Weighted clusters for the spin-1 Heisenberg model on a five-coordinated tetragonal net, J = (0.5, −1, 0.5)

Spins 1 sit on an infinite five-coordinated tetragonal net. Its 3D cell has eight sites (A1 to A8), and A5(0,−1,0) is A5 shifted by (0,−1,0) cells. Each cell's 20 bonds form three symmetry classes:
class 1, J₁ = 0.5: A1–A8, A2–A3, A4–A5, A6–A7 (making dimers)
class 2, J₂ = −1: A1–A2, A1–A6, A2–A4, A3–A5(0,−1,0), A3–A8(−1,0,0), A4–A6(0,0,−1), A5–A7(−1,0,0), A7–A8(0,1,1) (making chains)
class 3, J₃ = 0.5: A1–A1(0,0,1), A2–A2(0,0,1), A3–A3(0,0,1), A4–A4(0,0,1), A5–A5(0,0,1), A6–A6(0,0,1), A7–A7(0,0,1), A8–A8(0,0,1) (making chains)
H = Σ J Sᵢ·Sⱼ counts each bond once, with ħ = 1. Bound the ground-state energy per site, e.

Bounds are rounded outwards (lower ones down, upper ones up). Unless stated otherwise, gaps and percentages come from the printed numbers.

Let c₁, c₂, c₃ be the means of ⟨S·S⟩ over each class. Then e = 0.25 c₁ − c₂ + 0.5 c₃. Adding angular momenta shows −c₂ ≥ −1 on a bond and c₁ + 2c₃ ≥ −4 on a three-arm star (A1, A8, A1(0,0,1), A1(0,0,−1)). Multiplying by 1 and 0.25 and summing gives e ≥ −2.0000.

Any state bounds e from above. These repeat a unit along the given cell vectors, perhaps with commuting or disjoint gates on top, so that interval arithmetic can evaluate them on the infinite lattice.
optimized unit | repeated by | e ≤
16 unentangled spins | (1,0,0) (0,1,0) (0,0,2) | −1.3711
16 spins with 40 commuting gates exp(−iθSᶻSᶻ), one a bond, in local axes | (1,0,0) (0,1,0) (0,0,2) | −1.4486
two 8-site clusters | (1,0,0) (0,1,0) (0,0,2) | −1.4105
two 8-site clusters joined by five 3-site gates | (1,0,0) (0,1,0) (0,0,2) | −1.4421

For Anderson's cluster bound, spread one cell's total couplings, 2 for c₁, −8 for c₂ and 4 for c₃, over the matching terms in a cluster, to make an operator W. Averaged over its symmetry copies, ⟨W⟩ = 8e in the ground state, so e ≥ λ/8 for its lowest eigenvalue λ. The weights can be tuned, and other terms added with weights that cancel over equivalent places, since neither changes that average. These are five of 31 clusters tried with tuned weights, each the best trade-off of bound and simplicity in its size range, except IV, picked as a weaker contrast:
I, A1 with three of its five neighbours and two further sites: A1, A8, A1(0,0,1), A1(0,0,−1), A2(0,0,1), A6(0,0,−1)
II, a pentagon with two of its 13 neighbours: A1, A2, A4, A4(0,0,1), A6, A5, A5(0,0,1)
III, a pentagon with three of its 13 neighbours: A1, A2, A4, A4(0,0,1), A6, A8, A5, A5(0,0,1)
IV, a square with four of its twelve neighbours: A1, A8, A8(0,0,1), A1(0,0,1), A6, A2(0,0,1), A3(1,0,0), A7(0,−1,0)
V, a pentagon with five of its 13 neighbours: A1, A2, A4, A4(0,0,1), A6, A8, A2(0,0,1), A6(0,0,−1), A5, A5(0,0,1)

The table has certified lower bounds on e, with the number of free weights in brackets. The gap is from a row's best bound to the best trial state's energy, relative to that energy's magnitude, 1.4486.
cluster | sites | bonds by class | equal weights | tuned weights | added pair terms | added four-site terms | gap | seconds
I | 6 | 1+2+2 | −1.9518 | none free | none free | none free | 35% | <0.1
II | 7 | 2+4+2 | −1.8386 | −1.7887 (2) | −1.7763 (6) | none free | 23% | 0.4
III | 8 | 3+4+2 | −1.8728 | −1.7887 (3) | −1.7716 (12) | −1.7699 (18) | 22% | 1
IV | 8 | 2+4+2 | −1.9930 | none free | none free | none free | 38% | <0.1
V | 10 | 3+6+4 | −1.8472 | −1.7613 (5) | −1.7438 (24) | not run | 20% | 23
On V, tuned weights close 22% of the gap from −1.8472 and added pair terms 4.4%. The 7 sites of II beat the 8 of IV by 0.2167.

Number the sites of V from 1 to 10. Each row's terms share its weight evenly.
for | terms | equal weight | mean in a ground state of that W | tuned weight
c₁ | 1–6 | 2/3 | −1.831 | 0
c₁ | 3–9, 4–10 | 4/3 | −1.160 | 2
c₂ | 1–2, 1–5 | −8/3 | 0.467 | −3.3
c₂ | 2–3, 4–5 | −8/3 | 0.807 | −3.4
c₂ | 3–8, 4–7 | −8/3 | 0.861 | −1.3
c₃ | 2–7, 5–8 | 2 | −1.635 | 0.8
c₃ | 3–4 | 1 | −1.415 | 2.5
c₃ | 9–10 | 1 | −1.632 | 0.7
Equal weights let c₂ be 0.467 on 1–2 but 0.861 on the equivalent 3–8. Tuning gives these two terms the weights −1.7 and −0.65, and both means become 0.704 in a mixture of the tuned W's lowest states. For total Sᶻ = 0, 1, 2, 3, 4, W's lowest levels are −14.0914, −14.0914, −14.0914, −14.0875, −13.8116, and no other sector goes below the least of them. With these rounded weights, interval Cholesky factorization proves W ≥ −14.0914, so e ≥ −1.7615. The table's −1.7613 comes from a separate certificate, with the weights tuned to seven decimals.

That optimum still tells apart operators that the lattice makes equivalent. Added terms equalize the sets (a), (b) and (c) in turn, each the best of up to four tried, using four of the 19 further free weights.
set | added terms | mean just before its turn | weight
(a) | S·S on 1–3, 1–4 | 0.055 | −0.76
(a) | S·S on 2–5 | −0.041 | −0.2
(a) | S·S on 2–8, 5–7 | 0.162 | 0.96
(b) | S·S on 2–10, 5–9 | 0.587 | 0.53
(b) | S·S on 6–7, 6–8 | 0.454 | −0.53
(c) | S·S on 1–9, 1–10 | −0.139 | −0.43
(c) | S·S on 3–6, 4–6 | −0.054 | 0.43
The eight earlier weights are now −0.13, 2.13, −0.92, −3.72, −3.36, 0.54, 2.87, 0.59. With this rounding, W ≥ −13.9743, so e ≥ −1.7468, a gain of 0.0147. With unrounded weights, the three steps bring 68%, 14% and 17% of the gain (99% in all, owing to rounding). The table's −1.7438 comes from a separate certificate, with all 24 free weights tuned to seven decimals.

The best lower bound is the table's entry for V with added pair terms, whose certificate isn't printed. So −1.7438 ≤ e ≤ −1.4486, which is 0.0775 to 0.3727 below the unentangled state's −1.3711.
uncertified mean | optimum of cluster V | best trial state | difference × coefficient in e
c₁ | −1.2163 | −0.9349 | 0.0704
c₂ | 0.7037 | 0.6447 | 0.0590
c₃ | −1.4720 | −1.1403 | 0.1659
The last column adds up to 0.2953, which differs from cluster V's gap of 0.2952 owing to rounding.

Retuning cluster II, without added terms, at other values of J₃ gives these bounds, beside its uncertified means:
J₃ | e ≥ | c₁ | c₂ | c₃
−0.1 | −1.4427 | −1.49 | 0.98 | 0.88
0.1 | −1.3247 | −1.65 | 0.90 | −0.12
0.3 | −1.5043 | −1.37 | 0.78 | −1.29
0.7 | −2.1057 | −1.02 | 0.70 | −1.64
0.9 | −2.4412 | −0.90 | 0.67 | −1.71
1.3 | −3.1459 | −0.72 | 0.62 | −1.80
Used as a trial state at another J₃, the original ground state has energy e + (c₃)(J₃ − 0.5), which can't be below that row's bound. Since e ≤ −1.4486, J₃ = 0.1 gives c₃ ≤ (−1.3247 + 1.4486)/(−0.4) ≤ −0.309.